Three electrons in a box with two barriers, in one dimension

Three electrons (ħ = m = 1) move in the continuum between hard walls at x = ±3, in the potential v(x) = 4χ[−1.25, −0.75] + 2χ[0.75, 1.25], where χ is 1 on its interval and 0 elsewhere. They have the softened Coulomb repulsion w(r) = 1/√(r² + 0.0625). E is the lowest doublet, and E′ the lowest quartet.

Bounds, including those on w, one-electron levels and Onsager's cost, are rounded outwards (lower ones down, upper ones up). Tabulated gaps come from the printed numbers.

The lowest one-electron levels are:
orbital | free wavenumber | energy to first order in v | certified at least
1 | (1/6)π | 0.137 + 0.747 | 0.635
2 | (1/3)π | 0.548 + 0.739 | 1.016
3 | (1/2)π | 1.234 + 0.050 | 1.278
4 | (2/3)π | 2.193 + 0.707 | 2.968
Dropping w gives E ≥ 2 × 0.635 + 1.016 = 2.286, and w ≥ w(6) ≥ 0.166 for each of three pairs raises that to 2.784.

Onsager: w is positive definite, so the three electrons with countercharges 0.6, 0.7 and 0.7 at −2, 0 and 2 have energy ≥ 0, self-terms included. In place of their repulsion, v gains 0.6w(|x + 2|) + 0.7w(|x|) + 0.7w(|x − 2|), at a cost of ½(3 + 0.6² + 0.7² + 0.7²)w(0) + 0.91w(2) + 0.42w(4) ≤ 9.237. The new levels give E ≥ 2 × 2.852 + 3.148 − 9.237 = −0.385, worse than dropping w.

A preliminary trial state gives E ≤ 4.24. Bazley's inequality w ≥ P[P(w + c)⁻¹P]⁻¹P − c holds for any projection P and shift c > 0. If P keeps the orbital products with energy under the cutoff 4.24 + 3c, all others stay at or above 4.24, and a finite matrix gives the bound. Projected singly, the pairs in the orbitals (1,1,2), even or odd under exchange, would trade means for harmonic means:
pair | number | ⟨w⟩ | 1/⟨1/(w + 0.1)⟩ − 0.1
(1,1) even | 1 | 1.404 | 0.868
(1,2) odd | 1.5 | 0.812 − 0.336 ≈ 0.476 | 0.404
(1,2) even | 0.5 | 0.812 + 0.336 ≈ 1.148 | 0.658
First order is about 2.286 + 1.404 + 1.5 × 0.476 + 0.5 × 1.148 ≈ 4.978. The cutoff 4.54 keeps nine doublets and gives 4.133. The best trial state's main configurations in the first eight orbitals have these uncertified weights.
orbitals | energy | in that matrix's lowest state | in the best trial state
(1,1,2) | 2 × 0.635 + 1.016 = 2.286 | 0.6183 | 0.5937
(1,1,3) | 2 × 0.635 + 1.278 = 2.548 | 0.1381 | 0.1203
(2,3,3) | 1.016 + 2 × 1.278 = 3.572 | 0.1049 | 0.1126
(1,2,3) | 0.635 + 1.016 + 1.278 = 2.929 | 0.0803 | 0.1047
(2,2,3) | 2 × 1.016 + 1.278 = 3.310 | 0.0442 | 0.0429
(1,1,4) | 2 × 0.635 + 2.968 = 4.238 | 0.0044 | 0.0056
(1,3,4) | 0.635 + 1.278 + 2.968 = 4.881 | left out | 0.0049
all others | – | 0.0098 | 0.0153

Rayleigh–Ritz gives upper bounds, and gaps are relative to w's effect, 1.95.
c | cutoff | states | lower | upper | gap | time
0.1 | 4.54 | 9 | 4.13 | 4.31 | 9.2% | 40 ms
0.7 | 6.34 | 23 | 4.208 | 4.255 | 2.4% | 40 ms
2 | 10.24 | 67 | 4.2278 | 4.2371 | 0.48% | 50 ms
5 | 19.24 | 205 | 4.2328 | 4.2351 | 0.12% | 90 ms
10 | 34.24 | 554 | 4.23403 | 4.23469 | 0.034% | 0.25 s
20 | 64.24 | 1531 | 4.23429 | 4.23460 | 0.016% | 1.9 s
At the fixed cutoff 34.24, c = 0.5 gives 4.23243, c = 5 gives 4.23374, c = 10 gives 4.23403 and c = 11 gives only the omitted states' 34.24 − 3 × 11 = 1.24. Altogether 4.23429 ≤ E ≤ 4.23460. Even without w, the enclosures of the orbital energies would leave a gap of 0.00033.

The same method encloses the other state.
state | bound without w | main orbitals and weight | lower | upper | minus E
lowest quartet | 2.929 | (1,2,3), 99% | 4.38271 | 4.38295 | [0.14811, 0.14866]

Other repulsions give:
w | E | E′ − E
0.1/√(r² + 0.0625) | [2.54287, 2.54324] | [0.53538, 0.53602]
0.25/√(r² + 0.0625) | [2.88526, 2.88575] | [0.41458, 0.41533]
0.5/√(r² + 0.0625) | [3.38260, 3.38323] | [0.28243, 0.28332]
1.5/√(r² + 0.0625) | [4.99734, 4.99791] | [0.08661, 0.08741]